The order of the levels of a Navarro–Frenk–White halo

In the continuum in three dimensions, H = −½∇² + V(r) (ħ = 1, unit mass), with V(r) = −0.5 ln(1 + r)/r. A level's label starts with its number of radial nodes plus one. In what order do the lowest levels come, and how short a proof does each step have?

Bounds are rounded outwards (lower ones down, upper ones up), and each staircase's heights away from the curve that it bounds, sometimes with an extra margin. Gaps between levels come from the printed numbers.

At a fixed energy ε, w = √r times the radial function obeys w″ = Qw in the variable ln r, with Q = (ℓ + ½)² + 2r²(V − ε). By Sturm's theorem its zeros count the sector's levels below ε, and raising Q can only remove zeros. So a staircase above Q can prove that one level is below ε, and a staircase below Q that the next is above. The table lists consecutive levels from a validated integration, with the running number of states, not counting spin. It then gives the gap to the next level, between the middles of their intervals and relative to the lower one's binding energy, a separating ε, and the fewest steps found for the two staircases, with at most 60 each and round radii.

level | E between | states | gap | ε | steps
1s | −0.1572 and −0.1571 | 1 | 35% | −0.12 | 5 + 3
1p | −0.1018 and −0.1017 | 4 | 13% | −0.095 | 11 + 16
2s | −0.08835 and −0.08834 | 5 | 17% | −0.078 | 11 + 5
1d | −0.07302 and −0.07301 | 10 | 8.3% | −0.07 | 14 + 20
2p | −0.06698 and −0.06697 | 13 | 10% | −0.064 | 25 + 26
3s | −0.06023 and −0.06022 | 14 | 7.3% | −0.057 | 31 + 15
1f | −0.05583 and −0.05582 | 21 | 5.8% | −0.0548 | 23 + 18
2d | −0.05257 and −0.05256 | 26 | 6.8% | −0.051 | 29 + 30
3p | −0.04899 and −0.04898 | 29 | – | – | –

Three of these pairs of staircases are written out below. On a step of height ±k², let a be k times its length in ln r. Then y = w′/w becomes k(y + k tanh a)/(k + y tanh a) for +k², and k(y − k tan a)/(k + y tan a) for −k². A finite first step starts w at y = k, and the last step adds a zero if it's entered with y < −k. A wall is an infinitely high step, which starts w at zero or ends the count. Each row gives the radius where a step ends, its height (proved in interval arithmetic), a, the new y and the zeros so far. The proof itself uses unrounded a and y.

For 1p < −0.095, Q = 2.25 + 0.19r² − r ln(1 + r), and a staircase above Q must give at least one zero:
r | height | a | y | zeros
2.15 | 2.26 | – | 1.503 | 0
3.2 | 0.67 | 0.3255 | 1.116 | 0
4.1 | −0.39 | 0.1548 | 0.7966 | 0
5.1 | −1.23 | 0.2421 | 0.4440 | 0
6.4 | −2.03 | 0.3235 | −0.03052 | 0
9.9 | −2.77 | 0.7260 | −1.533 | 0
11.5 | −1.66 | 0.1930 | −2.326 | 0
13.5 | 0.78 | 0.1416 | −3.497 | 0
16.5 | 6.76 | 0.5217 | −6.331 | 0
23.5 | 32.01 | 2.001 | 11.12 | 1
∞ | wall | – | – | 1

For 2s > −0.095, Q = 0.25 + 0.19r² − r ln(1 + r), and a staircase below Q must give at most one zero:
r | height | a | y | zeros
0.32 | 0.18 | – | 0.4243 | 0
0.59 | 0.04 | 0.1224 | 0.3565 | 0
0.88 | −0.16 | 0.1599 | 0.2553 | 0
1.15 | −0.38 | 0.1650 | 0.1428 | 0
1.5 | −0.7 | 0.2223 | −0.04456 | 0
1.8 | −0.99 | 0.1814 | −0.2289 | 0
2.15 | −1.34 | 0.2057 | −0.4907 | 0
2.6 | −1.8 | 0.2550 | −0.9289 | 0
3.2 | −2.4 | 0.3217 | −1.806 | 0
4 | −3.15 | 0.3960 | −4.436 | 0
11 | −5.18 | 2.302 | −0.5993 | 1
13 | −4.1 | 0.3383 | −1.464 | 1
15 | −1.95 | 0.1998 | −2.218 | 1
17.5 | 1.41 | 0.1830 | −3.026 | 1
21 | 7.37 | 0.4950 | −3.642 | 1
∞ | 19.12 | – | k ≈ 4.373 | 1

For 2s < −0.078, Q = 0.25 + 0.156r² − r ln(1 + r), and a staircase above Q must give at least two zeros:
r | height | a | y | zeros
0.88 | 0.26 | – | 0.5099 | 0
1.45 | −0.18 | 0.2119 | 0.3326 | 0
2.05 | −0.72 | 0.2938 | 0.06785 | 0
2.7 | −1.38 | 0.3235 | −0.3199 | 0
3.6 | −2.14 | 0.4208 | −1.080 | 0
8.1 | −3.22 | 1.455 | 3.951 | 1
13.5 | −7.4 | 1.390 | −1.221 | 1
16.5 | −4.5 | 0.4257 | −2.953 | 1
20 | 1.76 | 0.2552 | −5.903 | 1
28 | 28.27 | 1.789 | 17.53 | 2
∞ | wall | – | – | 2

For 1d > −0.078, Q = 6.25 + 0.156r² − r ln(1 + r), and a staircase below Q must give no zeros:
r | height | a | y | zeros
4.8 | 1.4 | – | 1.183 | 0
7.1 | −0.74 | 0.3368 | 0.5954 | 0
16.5 | −2.22 | 1.256 | −1.789 | 0
21.5 | 1.49 | 0.3231 | −2.595 | 0
∞ | 11.42 | – | k ≈ 3.379 | 0

For 1d < −0.07, Q = 6.25 + 0.14r² − r ln(1 + r), and a staircase above Q must give at least one zero:
r | height | a | y | zeros
3.6 | 6.26 | – | 2.502 | 0
5.1 | 2.58 | 0.5595 | 1.853 | 0
6.2 | 0.67 | 0.1599 | 1.459 | 0
7.2 | −0.6 | 0.1158 | 1.123 | 0
8.2 | −1.64 | 0.1665 | 0.7909 | 0
9.3 | −2.53 | 0.2002 | 0.4252 | 0
10.5 | −3.33 | 0.2215 | 0.01361 | 0
14.5 | −3.95 | 0.6415 | −1.463 | 0
16.5 | −2.86 | 0.2185 | −2.276 | 0
18.5 | −0.78 | 0.1010 | −3.203 | 0
21 | 3.08 | 0.2224 | −4.693 | 0
24.5 | 10.94 | 0.5099 | −9.413 | 0
35 | 52.33 | 2.580 | 7.897 | 1
∞ | wall | – | – | 1

For 2p > −0.07, Q = 2.25 + 0.14r² − r ln(1 + r), and a staircase below Q must give at most one zero:
r | height | a | y | zeros
1.5 | 1.19 | – | 1.091 | 0
2.15 | 0.43 | 0.2361 | 0.8970 | 0
2.65 | −0.2 | 0.09351 | 0.7197 | 0
3.1 | −0.78 | 0.1385 | 0.5357 | 0
3.5 | −1.3 | 0.1384 | 0.3538 | 0
4 | −1.95 | 0.1865 | 0.08620 | 0
4.5 | −2.59 | 0.1896 | −0.2203 | 0
5 | −3.21 | 0.1888 | −0.5761 | 0
5.6 | −3.93 | 0.2247 | −1.102 | 0
6.4 | −4.83 | 0.2935 | −2.082 | 0
7.6 | −6.02 | 0.4216 | −5.139 | 0
15.5 | −8.42 | 2.068 | 0.04881 | 1
17 | −7.57 | 0.2542 | −0.6629 | 1
18.5 | −6.43 | 0.2144 | −1.288 | 1
20 | −4.79 | 0.1706 | −1.853 | 1
22 | −2.65 | 0.1552 | −2.565 | 1
24 | 1.02 | 0.08788 | −3.185 | 1
27 | 5.63 | 0.2795 | −4.003 | 1
32 | 14.34 | 0.6434 | −4.633 | 1
∞ | 33.72 | – | k ≈ 5.807 | 1